Two-electron density-matrix bounds for triplet RuF₆, (12e, 11o)

The model geometry, chosen for the triplet, is Oh, with these bond lengths in Å: each Ru–F 1.82. H is the Coulomb Hamiltonian of 12 electrons in the 11 natural orbitals of a ³B₁g CASSCF/def2-SVP (core potential on Ru) solution, with 29 inner orbitals (8 ag, 1 b₁g, 1 b₂g, 1 b₃g, 6 b₁u, 6 b₂u, 6 b₃u) kept full. This finite model is defined by its integrals in double precision, and its lower bounds say nothing about the continuum.

Orbitals (D2h labels; main atomic weights; outer means beyond the valence shells):
1 (b₃g): π(Ru–F1, Ru–F4); F1/F4 2p 65%, Ru 4d 25%
2 (b₂g): π(Ru–F); F1/F4 2p 60%, Ru 4d 26%
3 (ag): σ(Ru–F); Ru 4d 35%, F1/F4 2p 32%, F2/F5 2p 17%
4 (ag): σ(Ru–F); F3/F6 2p 38%, Ru 4d 37%
5 (b₁g): π(Ru–F3, Ru–F6); F3/F6 2p 60%, Ru 4d 34%
6 (b₂g): π*(Ru–F); Ru 4d 71%, F1/F4 2p 18%
7 (b₃g): π*(Ru–F); Ru 4d 70%, F1/F4 2p 17%
8 (b₁g): π*(Ru–F); Ru 4d 62%, F3/F6 2p 23%
9 (ag): σ*(Ru–F); Ru 4d 54%, F3/F6 2p 23%
10 (ag): σ*(Ru–F); Ru 4d 51%, F2/F5 2p 21%
11 (ag): outer

The determinant Φ with occupations |22222110000⟩ and unpaired spins up lies at −689.9415 hartree. E is H's lowest triplet eigenvalue, in millihartree (mEh) from there, and −E will be called the correlation energy. How closely does each positivity condition bound E, and what does it forbid?

Energy bounds are rounded outwards (lower ones down, upper ones up). The gaps and percentages that follow come from the printed numbers, and are rounded down where marked ≥.

⟨H⟩ is linear in the one- and two-electron density matrices (the moments), so its minimum under conditions that every state obeys is a lower bound, here certified in interval arithmetic. The minimizing moments are called the optimum. With annihilators a, occupations n = a†a and their total N, ⟨B†B⟩ ≥ 0 for any linear combination B of monomials aa (D), a†a† (Q) or a†a (G). For aaa (T1) or a†aa (T2), the three-electron terms cancel in ⟨B†B + BB†⟩ ≥ 0. With S_z = S = 1, the sum rules are ⟨X(N↑ − 7)⟩ = ⟨X(N↓ − 5)⟩ = ⟨XS₊⟩ = 0 for X = 1 or a†a. They fix 21 ↑↑, 35 ↑↓ and 10 ↓↓ electron pairs, and 6, 24 and 15 hole pairs. The 2,781 distinct moments fill blocks of these sizes.
operators | Ag | B₁g | B₂g | B₃g
D, Q, ΔS_z = 0 | 37 | 28 | 28 | 28
D, Q, ΔS_z = ±1 | 13 | 14 | 14 | 14
G, ΔS_z = 0 | 74 | 56 | 56 | 56
G, ΔS_z = ±1 | 37 | 28 | 28 | 28
T1, ΔS_z = ±1/2 | 149 | 152 | 152 | 152
T1, ΔS_z = ±3/2 | 33 | 44 | 44 | 44
T2, ΔS_z = ±1/2 | 502 | 478 | 478 | 478
T2, ΔS_z = ±3/2 | 149 | 152 | 152 | 152

H couples Φ by V = 103 mEh to a function with occupations |22220112000⟩ that lies Δ = 688 above it, so those two alone reach about Δ/2 − √(V² + Δ²/4) = −15. Full CI (24,540 ³B₁g functions) gives a state Ψ with the leading weights |22222110000⟩ 0.909, |22220112000⟩ 0.012, |22211111100⟩ 0.010, |22221111000⟩ 0.0094, |22121111010⟩ 0.0050, |22112110110⟩ 0.0048 and occupations 1.984, 1.983, 1.964, 1.959, 1.937, 1.013, 1.012, 0.067, 0.043, 0.035, 0.001. Ψ proves E ≤ −107.361 and is numerically exact, so a lower bound's gap to that is its own slack. Among cheaper upper bounds, CISD (341 functions) gives −95.3, CISDT (2,431 functions) gives −101.6 and CISDTQ (8,382 functions) gives −105.95, with excitations counted by orbital occupations.

In the ladder, Pauli caps each spin orbital at one electron. An eigenvalue is the least value of a condition's mean square over B with coefficients of norm 1, and the last column has those below −10⁻⁵ of the next two conditions, at each optimum.
conditions | E ≥ | gap | gap over −E | seconds | eigenvalues
D | −5558 | 5450.639 | 5077% | 6.7 | Q −4.7, G −29
D+Pauli | −4970 | 4862.639 | 4529% | 4.5 | Q −1.0, G −8.8
DQ | −1008 | 900.639 | 839% | 5.4 | G −2.2, T1 −0.37
DG | −127.7 | 20.339 | 19% | 8.8 | Q −0.035, T1 −0.037
DQG | −119.17 | 11.809 | 11% | 7.8 | T1 −0.011, T2 −0.014
DQG+T1 | −113.56 | 6.199 | 5.8% | 16 | T2 −0.0036
DQG+T2 | −108.048 | 0.687 | 0.64% | 143 | T1 −0.00020
DQG+T1+T2 | −108.046 | 0.685 | 0.64% | 146 | –

D alone lets orbital 4 [σ(Ru–F)] hold 5.17 electrons, and Pauli closes 11% of the D gap.

The D+Pauli optimum violates Q, for example on orbitals 2 [π(Ru–F)] and 4 [σ(Ru–F)]. For B = a†₂↑a†₄↓, B†B = (1−n₂↑)(1−n₄↓) = 1 − n₂↑ − n₄↓ + n₂↑n₄↓ has the rounded mean 0.000 in Ψ, but −0.918 in that optimum. In all, Q closes 81% of the D+Pauli gap. Imposing this inequality alone gives E ≥ −4960, or 0.3% of the gain from Q. All of Q on these 2 orbitals gives E ≥ −4921, or 1.2% of that gain.

The DQ optimum violates G, for example on orbitals 6 [π*(Ru–F)] and 11 [outer]. For B = a†₆↑a₁₁↑, B†B = (1−n₆↑)n₁₁↑ = n₁₁↑ − n₆↑n₁₁↑ has the rounded mean 0.000 in Ψ, but −0.217 in that optimum. In all, G closes 99% of the DQ gap. Imposing this inequality alone gains next to nothing. All of G on these 2 orbitals gains next to nothing.

The DG optimum violates Q, for example on orbitals 5 [π(Ru–F3, Ru–F6)] and 8 [π*(Ru–F)]. For B = a†₅↓a†₈↑, B†B = (1−n₅↓)(1−n₈↑) = 1 − n₅↓ − n₈↑ + n₅↓n₈↑ has the mean 0.012 in Ψ, but −0.025 in that optimum. In all, Q closes 42% of the DG gap. Imposing this inequality alone gives E ≥ −127.08, or 7.3% of the gain from Q. All of Q on these 2 orbitals gives E ≥ −124.45, or 38% of that gain.

The DQG optimum violates T1, for example on orbitals 1 [π(Ru–F1, Ru–F4)] and 7 [π*(Ru–F)]. For B = a₇↓a₇↑a₁↓ (braces are anticommutators), {B†, B} = n₁↓n₇↑n₇↓ + (1−n₁↓)(1−n₇↑)(1−n₇↓) = 1 − n₁↓ − n₇↑ − n₇↓ + n₁↓n₇↑ + n₁↓n₇↓ + n₇↑n₇↓ has the mean 0.001 in Ψ, but −0.004 in that optimum. In all, T1 closes 48% of the DQG gap. Imposing this inequality alone gives E ≥ −119.14, or 0.5% of the gain from T1. All of T1 on these 2 orbitals gives E ≥ −119.14, or 0.5% of that gain.

The DQG optimum violates T2, for example on orbitals 5 [π(Ru–F3, Ru–F6)] and 7, 8 [π*(Ru–F)]. For B = a†₇↑a₈↓a₅↓, {B†, B} = n₅↓(1−n₇↑)n₈↓ + (1−n₅↓)n₇↑(1−n₈↓) = n₇↑ − n₅↓n₇↑ + n₅↓n₈↓ − n₇↑n₈↓ has the mean 0.004 in Ψ, but −0.003 in that optimum. In all, T2 closes 94% of the DQG gap. Imposing this inequality alone gains next to nothing. All of T2 on these 3 orbitals gives E ≥ −119.14, or 0.3% of the gain from T2.

The DQG+T1 optimum violates T2, for example on orbitals 7 [π*(Ru–F)], 9 [σ*(Ru–F)] and 11 [outer]. Take B₁ = a†₉↑a₁₁↓a₇↑ and B₂ = a†₁₁↑a₁₁↓a₇↑.
rounded mean of | Ψ | DQG+T1
{B₁†, B₁} = n₇↑(1−n₉↑)n₁₁↓ + (1−n₇↑)n₉↑(1−n₁₁↓) = n₉↑ − n₇↑n₉↑ + n₇↑n₁₁↓ − n₉↑n₁₁↓ | 0.00230 | 0.00606
{B₂†, B₂} = n₇↑(1−n₁₁↑)n₁₁↓ + (1−n₇↑)n₁₁↑(1−n₁₁↓) | 0.00047 | 0.00002
{B₁†, B₂} = −[n₇↑n₁₁↓ − (1−n₇↑)(1−n₁₁↓)]a†₁₁↑a₉↑ = (1 − n₇↑ − n₁₁↓)a†₁₁↑a₉↑ | 0.00030 | 0.00120
In the last column the cross term's size exceeds the Cauchy–Schwarz limit √(0.00606×0.00002) = 0.00035. For B = B₁ − 4B₂, ⟨B†B + BB†⟩ = 0.00606 + 16×0.00002 − 8×0.00120 = −0.00322, against 0.00742 in Ψ. In all, T2 closes 89% of the DQG+T1 gap. Imposing this 2×2 block alone gains next to nothing. All of T2 on these 3 orbitals gains next to nothing.

The optima's moments, here and above, are uncertified. In this selection, n with no arrow counts both spins, and S is an orbital's spin.
rounded mean of | Ψ | DQG+T1+T2 | DQG+T1 | DQG | DQ
n₁ | 1.984 | 1.984 | 1.981 | 1.979 | 1.610
n₂ | 1.983 | 1.983 | 1.981 | 1.979 | 1.598
n₃ | 1.964 | 1.963 | 1.960 | 1.959 | 1.644
n₄ | 1.959 | 1.958 | 1.955 | 1.954 | 1.623
n₅ | 1.937 | 1.936 | 1.931 | 1.928 | 1.615
n₆ | 1.013 | 1.013 | 1.003 | 0.994 | 0.902
n₇ | 1.012 | 1.011 | 1.002 | 0.979 | 0.917
n₈ | 0.067 | 0.070 | 0.095 | 0.131 | 0.905
n₉ | 0.043 | 0.044 | 0.050 | 0.051 | 0.462
n₁₀ | 0.035 | 0.036 | 0.040 | 0.044 | 0.495
n₁₁ | 0.001 | 0.001 | 0.002 | 0.003 | 0.230
a†₈↑a†₈↓a₅↓a₅↑ | −0.111 | −0.112 | −0.118 | −0.119 | −0.061
a†₉↑a†₉↓a₄↓a₄↑ | −0.069 | −0.070 | −0.080 | −0.081 | −0.300
a†₁₀↑a†₁₀↓a₃↓a₃↑ | −0.062 | −0.063 | −0.072 | −0.077 | −0.262
S₆·S₇ | 0.242 | 0.242 | 0.236 | 0.231 | −0.059
S₄·S₉ | −0.015 | −0.014 | −0.014 | −0.015 | 0.001

So −108.046 ≤ E ≤ −107.361. CISD provably holds at least 95.3/119.17 ≥ 79.9% of the correlation energy by DQG, and 95.3/108.046 ≥ 88.2% by DQG+T1+T2.